Chiral Rabi model with a Stark term: lowest level of a sector

A doublet (σz = ±1, σ₊ = σ₋† = |↑⟩⟨↓|) couples to untruncated oscillators a and b. In units of a's quantum,
H = a†a + b†b − 0.5σz a†a + 0.8(aσ₊ + a†σ₋) + 0.8(b†σ₊ + bσ₋).
Enclose the lowest energy E among the states that H connects to |0,0,↑⟩ (no quanta in a, none in b).

Bounds are rounded outwards (lower ones down, upper ones up). Gaps, misses and percentage errors come from the printed numbers.

bσ₋ annihilates |0,0,↑⟩, and a†σ₋ and b†σ₊ alternately generate |0,0,↑⟩, |1,0,↓⟩, |1,1,↑⟩, |2,1,↓⟩, |2,2,↑⟩, …. In this chain d(n) = ⟨n|H|n⟩ and β(n) = ⟨n−1|H|n⟩², counting sites from 0.
|j,j,↑⟩: d(2j) = j + j − 0.5j = 1.5j, β(2j) = 0.64j.
|j+1,j,↓⟩: d(2j+1) = (j+1) + j + 0.5(j+1) = 2.5j + 1.5, β(2j+1) = 0.64(j+1).
Thus d = 0, 1.5, 1.5, 4, 3, 6.5, 4.5, 9, … and β = 0, 0.64, 0.64, 1.28, 1.28, 1.92, 1.92, 2.56, ….

For any weight q > 0, a link can lower the energy by at most qψ(n)² + (β/q)ψ(n−1)², by a completed square. So H ≥ diag R, with R(n) = d(n) − q(n) − β(n+1)/q(n+1) and q(0) = 0. The weights q(2j) = 1.25j and q(2j+1) = 1.25(j+1) give
R(2j) = 1.5j − 1.25j − 0.512 = 0.25j − 0.512,
R(2j+1) = 2.5j + 1.5 − 1.25(j+1) − 0.512 = 1.25j − 0.262.
So R = −0.512, −0.262, −0.262, 0.988, −0.012, … and E ≥ R(0) = −0.512.

Now keep sites 0 to 4 exact. Beyond site 4, R(n) ≥ R(6) = 0.238 ≥ x = −0.422, so there the pivots of H − x, eliminated inwards by p(n) = d(n) − x − β(n+1)/p(n+1), are at least q(n). From q(5) = 3.75, rounding down:
p(4): 3.422 − 1.92/3.75 → 2.91
p(3): 4.422 − 1.28/2.91 → 3.982
p(2): 1.922 − 1.28/3.982 → 1.6
p(1): 1.922 − 0.64/1.6 → 1.522
p(0): 0.422 − 0.64/1.522 → 0.001
All are positive, so E ≥ −0.422. The state ψ = (50, −26, 13, −4, 1) has Σψ² = 3362 and Σdψ² = 1014 + 253.5 + 64 + 3 = 1334.5, and the links subtract 2(1300√0.64 + 338√0.64 + 52√1.28 + 4√1.28) ≥ 2747.5, so ⟨H⟩ ≤ (1334.5 − 2747.5)/3362 ≤ −0.42.

The coupling lowers the level by S = d(0) − E ≈ 0.421. Each row is a separate certificate, whose pivots keep more digits than the worked ones.
last site kept | lower (pivots) | upper (chain cut there) | gap/S | time
1 | −0.447 | −0.346 | 0.24 | 3 ms
2 | −0.433 | −0.407 | 0.062 | 3 ms
3 | −0.4212 | −0.4192 | 0.0048 | 3 ms
4 | −0.42087 | −0.42059 | 6.7e-4 | 3 ms
6 | −0.4207367 | −0.4207355 | 2.9e-6 | 3 ms
7 | −0.420736112 | −0.420736078 | 8.1e-8 | 3 ms

The bound −0.512 misses by 22% of S, of which 77% is ⟨R⟩ − R(0) and 23% the dropped squares. Uncertified, ⟨a†a⟩ ≈ 0.265, ⟨b†b⟩ ≈ 0.0562 and ⟨σz⟩ ≈ 0.583.

Second-order perturbation theory about site 0 gives 0 − 0.64/1.5 ≈ −0.4267, which is too low by 1.4% of S. Fourth order adds (0.64/1.5²)(0.64/1.5 − 0.64/1.5) ≈ 0, and the sum, −0.4267, is too low by 1.4% of S.

With the couplings scaled by λ, new round weights, and the miss and S taken from each row's upper bound:
λ | bound from the least R | E | its miss/S
0.25 | −0.03200 | [−0.02667, −0.02666] | 20%
0.5 | −0.1280 | [−0.1066, −0.1065] | 20%
1.5 | −0.9600 | [−0.9168, −0.9167] | 4.7%
2 | −2.048 | [−1.563, −1.562] | 31%
3 | −3.840 | [−3.267, −3.266] | 18%